Ground-state positivity for an Ising model with transverse fields on some sites on a triangle

Each site has a spin ½ with Pauli matrices X, Y, Z, and a string is a product of these. Without a trial state, bound ⟨O⟩ from below in every ground state, for
  (a) H = −3Z₁Z₂ − 3Z₁Z₃ − 3Z₂Z₃ − 4X₂ − X₃
    O = Z₁Z₃
  (b) H = 4Z₁Z₂ + 3Z₁Z₃ + 4Z₂Z₃ − 3X₁ − 2X₂
    O = −Z₁Z₂
  (c) H = −Z₁Z₂ − Z₁Z₃ − Z₂Z₃ − 4X₂ − 2X₃
    O = X₃

Lower bounds are rounded down. Percentages come from the rounded numbers as printed.

(a) No operator A can lower a ground state's energy E₀, so ⟨A†[H, A]⟩ = ⟨A†(H − E₀)A⟩ ≥ 0. Write Re for the Hermitian part. Squares have nonnegative means in any state. A commutator with H has mean 0 in any eigenstate. Take
  A₁ = 11X₁ + 10iY₁Z₃ + iY₁Z₂ − X₁X₃
    [H, A₁] = −66iY₁Z₂ − 66X₁Z₂Z₃ − 66X₁ + 6iY₁Z₂X₃ − 66iY₁Z₃ − 20Y₁Y₃ + 6iX₁Z₂Y₃ − 8Y₁Y₂
    Re(A₁†[H, A₁]) = −1452 + 1458Z₁Z₂ − 1446Z₂Z₃ − 192Z₁Z₂X₃ + 1432Z₁Z₃ + 8X₂ + 272X₃
  A₂ = 5Y₃ − 7iZ₁X₃ + Z₁Z₂Y₃ − 5iZ₃
    [H, A₂] = −42Z₁Z₂Y₃ + 36iZ₂X₃ − 32Y₃ − 2iZ₁Z₂Z₃ + 36iZ₁X₃ + 8iZ₁Y₂Y₃ − 10iZ₃
    Re(A₂†[H, A₂]) = −404 − 484Z₁Z₂ + 510Z₂Z₃ − 190Z₁Z₂X₃ + 440Z₁Z₃ + 8X₂ − 108X₃
  A₃ = 2Z₁Z₃ − Z₁Z₂ − 7X₃ − 7iZ₁Y₃
    A₃†A₃ = 103 − 4Z₂Z₃ − 28X₃ + 14Z₁Z₂X₃ − 98Z₁Z₃
  i[H, Z₁Y₃]/2 = −3X₃ − 3Z₁Z₂X₃ + Z₁Z₃, whose mean is 0
Let W = Re(A₁†[H, A₁]) + 3Re(A₂†[H, A₂]) + 17A₃†A₃ − 176(i[H, Z₁Y₃]/2), and compare it with O term by term:
operator | coefficient in W | in 910·O
Z₁Z₃ | 1432 + 3·440 + 17·(−98) − 176 = 910 | 910
Z₁Z₂ | 1458 + 3·(−484) = 6 | 0
Z₂Z₃ | −1446 + 3·510 + 17·(−4) = 16 | 0
Z₁Z₂X₃ | −192 + 3·(−190) + 17·14 − 176·(−3) = 4 | 0
X₂ | 8 + 3·8 = 32 | 0
X₃ | 272 + 3·(−108) + 17·(−28) − 176·(−3) = 0 | 0
1 | −1452 + 3·(−404) + 17·103 = −913 | 0
So 910·O = W + 913 − 6Z₁Z₂ − 16Z₂Z₃ − 4Z₁Z₂X₃ − 32X₂. As ⟨W⟩ ≥ 0 and no string's mean exceeds 1 in size, ⟨O⟩ ≥ (913 − 6 − 16 − 4 − 32)/910 = 171/182 ≥ 0.9395.

Numerically (uncertified) the least mean is 0.981, of which the bound proves 96%.

(b) Take
  A₁ = 6X₁Z₃ − 4iY₁Z₂Z₃ − 3Z₁ + iY₁X₂
    [H, A₁] = 48iY₁Z₂Z₃ − 32X₁Z₃ + 18iY₁ − 24X₁Z₂ + 6X₁X₂Z₃ − 24Z₁Z₂Z₃ + 8Y₁Y₂Z₃ + 6Z₁X₂
    Re(A₁†[H, A₁]) = −384 − 416Z₁Z₂ − 144X₁Z₂Z₃ − 210Z₁Z₃ − 136Z₂Z₃ + 48X₁ + 68X₂ + 32Z₁X₂Z₃
  A₂ = 4X₂ − iZ₁Y₂ − 3X₁X₂
    [H, A₂] = 32iZ₁Y₂ − 8X₂ + 6Y₁Y₂ − 8Z₁X₂Z₃ + 32iY₂Z₃ − 18iY₁X₂Z₃ − 24iX₁Y₂Z₃ − 4Z₁Z₂
    Re(A₂†[H, A₂]) = −64 − 118Z₁Z₂ − 118Z₁Z₃ − 208Z₂Z₃ + 174X₁Z₂Z₃ + 30X₁ + 4X₂ − 12Y₁Y₂
  A₃ = 6 + 8Z₁Z₂ + 7Z₁Z₃ + 5Z₂Z₃ − 3iZ₁Y₂
    A₃†A₃ = 183 + 166Z₁Z₂ + 164Z₁Z₃ + 172Z₂Z₃ − 48X₂ − 30Z₁X₂Z₃
  i[H, Y₁Z₂]/2 = 4X₁ + 3X₁Z₂Z₃ + 3Z₁Z₂ − 2Y₁Y₂, whose mean is 0
  i[H, Z₁Y₂]/2 = 4X₂ + 4Z₁X₂Z₃ − 3Y₁Y₂ + 2Z₁Z₂, whose mean is 0
Let W = Re(A₁†[H, A₁]) + Re(A₂†[H, A₂]) + 2A₃†A₃ − 17(i[H, Y₁Z₂]/2) + 7(i[H, Z₁Y₂]/2):
operator | in W | in 239·O
Z₁Z₂ | −416 − 118 + 2·166 − 17·3 + 7·2 = −239 | −239
X₁Z₂Z₃ | −144 + 174 − 17·3 = −21 | 0
Z₁Z₃ | −210 − 118 + 2·164 = 0 | 0
Z₂Z₃ | −136 − 208 + 2·172 = 0 | 0
X₁ | 48 + 30 − 17·4 = 10 | 0
X₂ | 68 + 4 + 2·(−48) + 7·4 = 4 | 0
Z₁X₂Z₃ | 32 + 2·(−30) + 7·4 = 0 | 0
Y₁Y₂ | −12 − 17·(−2) + 7·(−3) = 1 | 0
1 | −384 − 64 + 2·183 = −82 | 0
So 239·O = W + 82 + 21X₁Z₂Z₃ − 10X₁ − 4X₂ − Y₁Y₂. Thus ⟨O⟩ ≥ (82 − 21 − 10 − 4 − 1)/239 = 46/239 ≥ 0.1924.

Numerically the least mean is 0.269, of which the bound proves 72%.

(c) Take
  A₁ = 3Z₁Z₃ − 2iZ₁Y₃
    [H, A₁] = 4X₃ + 4Z₁Z₂X₃ + 12iZ₁Y₃ − 8Z₁Z₃
    Re(A₁†[H, A₁]) = −48 + 8Z₁Z₃ + 8Z₂Z₃ + 52X₃
  A₂ = 2 − 4Z₂Z₃ + iZ₁Y₃ + 2iZ₂Y₃
    A₂†A₂ = 25 − 16Z₂Z₃ − 8Z₁Z₂X₃ − 16X₃ + 4Z₁Z₂
  i[H, Z₁Y₃]/2 = −X₃ − Z₁Z₂X₃ + 2Z₁Z₃, whose mean is 0
Let W = 2Re(A₁†[H, A₁]) + A₂†A₂ − 8(i[H, Z₁Y₃]/2):
operator | in W | in 96·O
X₃ | 2·52 − 16 − 8·(−1) = 96 | 96
Z₁Z₃ | 2·8 − 8·2 = 0 | 0
Z₂Z₃ | 2·8 − 16 = 0 | 0
Z₁Z₂X₃ | −8 − 8·(−1) = 0 | 0
Z₁Z₂ | 4 | 0
1 | 2·(−48) + 25 = −71 | 0
So 96·O = W + 71 − 4Z₁Z₂. Thus ⟨O⟩ ≥ (71 − 4)/96 = 67/96 ≥ 0.6979.

Numerically the least mean is 0.836, of which the bound proves 83%.